A bulk donor with Rashba coupling

In effective atomic units, H = ½p² + 1.5(σ_xp_y − σ_yp_x) − 1/r, with Pauli matrices σ. Enclose E, the lowest level with J_z = L_z + σ_z/2 = 3/2 and odd parity in z, in the 3D continuum.

Bounds are rounded outwards (lower ones down, upper ones up), and each ε up to which W ≥ 0 is proved is rounded down. Gaps and percentages come from the printed numbers.

Without the attraction, H₀ has the lowest band ½p² − √((1.5p_y)² + (1.5p_x)²). Its minimum is at |p| = 1.5, where the energy is E₀ = −1.5²/2 = −1.125.

Absorbing the coupling into a matrix gauge field costs at most (2.25 + 2.25)/2, so the diamagnetic inequality in z > 0 gives E ≥ −0.125 − 2.25 = −2.375. Giving 0.09p² to the attraction puts its lowest level in this sector, n = 3, at −(1/18)/0.18. Then the band of H₀ − 0.09p² starts at −1.5²/1.64 = −225/164. Together, E ≥ −1.6806. From above, the trial function r² e^(−λr) with nℓ, m, spin = 3d, 1, ↑ has ⟨H⟩ = 0.5λ² − (1/3)λ, and λ = 0.33 gives E ≤ −0.0555.

To prove E ≥ ε, show that H − ε has no negative eigenvalue. For a share t of the kinetic energy, write H − ε = [t(p² + λ²)/2 − 1/r] + W. The bracket is diagonal in the Sturmians, which are Coulomb functions with the common exponent λ and ⟨1/r⟩ = 1. Its entries are tλn − 1, with n = radial nodes + ℓ + 1, so only the first few are negative. If W ≥ 0, then W ≥ WP(PWP)⁻¹PW for any projector P (Aronszajn), and with P on a few Sturmians that leaves a finite matrix. For one function φ, with w = ⟨s, Wφ⟩ on each Sturmian s, the determinant changes sign, so that one negative eigenvalue is lifted, if ⟨φ, Wφ⟩ + Σw²/(tλn − 1) < 0. Sturmians left out of a table have w = 0.

Take t = 0.16, λ = 1.8 and ε = −1.6. Then the band of H₀ − 0.08p² starts at −1.5²/1.68 = −75/56. That is at least ε + tλ²/2 = −1.3408, so W ≥ 0. For the single Sturmian φ with nℓ, m, spin = 3d, 1, ↑,
  Wφ = [4.536/r − 0.02 + 1.5(σ_xp_y − σ_yp_x)]φ.
The table has each operator's element between s and φ at λ = 1. By scaling, w is their sum with the weights −0.02/1.8 ≈ −0.011111 and 1.5, plus 4.536 for s = φ.
s (nℓ, m, spin) | overlap | σ_xp_y − σ_yp_x | w | tλn − 1 | w²/(tλn − 1)
3d, 1, ↑ | 3 | 0 | 4.503 | −0.136 | −149.1
4d, 1, ↑ | −√6/2 | 0 | 0.01361 | 0.152 | 0.0012
4f, 2, ↓ | 0 | −√6 | −3.674 | 0.152 | 88.80
The last column and ⟨φ, Wφ⟩ = 4.503 add up to −56 < 0. That lifts the bracket's only negative entry, so E ≥ −1.6.

Now P takes all Sturmians with n ≤ N. The upper bound is Rayleigh–Ritz's in the same shells, with its own λ, and both are checked in interval arithmetic.
N | functions | λ | t | lower | upper | gap/binding | seconds, given λ
3 | 1 | 1.8 | 0.16 | −1.60 | 0.0 | 9.3 | 0.008
4 | 3 | 1.7 | 0.14 | −1.52 | −0.91 | 3.5 | 0.008
5 | 6 | 1.7 | 0.12 | −1.46 | −1.04 | 2.4 | 0.008
7 | 15 | 1.7 | 0.094 | −1.388 | −1.211 | 1.0 | 0.008
9 | 28 | 1.7 | 0.08 | −1.343 | −1.265 | 0.45 | 0.01
12 | 55 | 1.7 | 0.069 | −1.311 | −1.2902 | 0.12 | 0.01
16 | 105 | 1.7 | 0.065 | −1.2987 | −1.29627 | 0.014 | 0.02
22 | 210 | 1.7 | 0.065 | −1.297197 | −1.297132 | 3.8e-4 | 0.04
30 | 406 | 1.7 | 0.065 | −1.29716201 | −1.29716161 | 2.3e-6 | 0.2
37 | 630 | 1.7 | 0.065 | −1.2971618139 | −1.2971618100 | 2.3e-8 | 0.4
The binding energy obeys 0.1721618100 ≤ E₀ − E ≤ 0.1721618139, and relative gaps use its lower end. The earlier lower bounds fall short of the best upper one by 626% (diamagnetic inequality), 223% (shared kinetic energy) and 176% (one-function projection).

Perturbation theory from −1/18 adds −4.5 (ℓ = 3) at second order. Its total, −4.56, is below the best lower bound by 1900% of the binding energy.

Keeping only the lowest angular momenta, at N = 22 and the same λ, with t searched afresh:
max ℓ | its weight in ψ at N = 37 (uncertified) | lower | upper
2 | 0.1416 | −1.61 | 0.0
3 | 0.1951 | −1.52 | −0.96
4 | 0.1709 | −1.46 | −1.07
5 | 0.1604 | −1.42 | −1.19
6 | 0.1082 | −1.383 | −1.227

At N = 22 and λ = 1.7, a small t leaves more Sturmians with tλn < 1, and a large t makes W ≥ 0 fail sooner:
t | 1/(tλ) | W ≥ 0 is proved up to ε = | lower
0.007 | 84.0 | −1.1431 | none found
0.02 | 29.4 | −1.1769 | none found
0.04 | 14.7 | −1.2297 | −1.29739
0.065 | 9.05 | −1.29714 | −1.297197
0.13 | 4.52 | −1.4810 | −1.482

The best Ritz function's moments (uncertified), with the first trial's in brackets, are ⟨1/r⟩ ≈ 0.296 (0.110), ⟨r⟩ ≈ 4.05 (10.6), ⟨σ_xp_y − σ_yp_x⟩ ≈ −1.53 (0) and ⟨σ_z⟩ ≈ 0.00710 (1.00).

Other levels, bounded the same way:
sector | level | lower | upper | level − E ≥ | ≤
J_z = 1/2, even in z | 1 | −1.96528 | −1.96527 | −0.66812 | −0.66810
J_z = 3/2, even in z | 1 | −1.57228 | −1.57226 | −0.27512 | −0.27509
J_z = 5/2, even in z | 1 | −1.44098 | −1.44094 | −0.14382 | −0.14377

The sector's lowest level of H + g(σ_xp_y − σ_yp_x) is concave in g, and its slope is the mean ⟨σ_xp_y − σ_yp_x⟩. So the chords between lower bounds at ±g and E ≤ −1.2971618100 enclose that mean.
g | lower at g | lower at −g | mean ≥ | ≤
0.4 | −1.9878805050 | −0.7615190216 | −1.73 | −1.33
0.04 | −1.3592158303 | −1.2366597730 | −1.552 | −1.512
0.005 | −1.3048336438 | −1.2895142339 | −1.5344 | −1.5295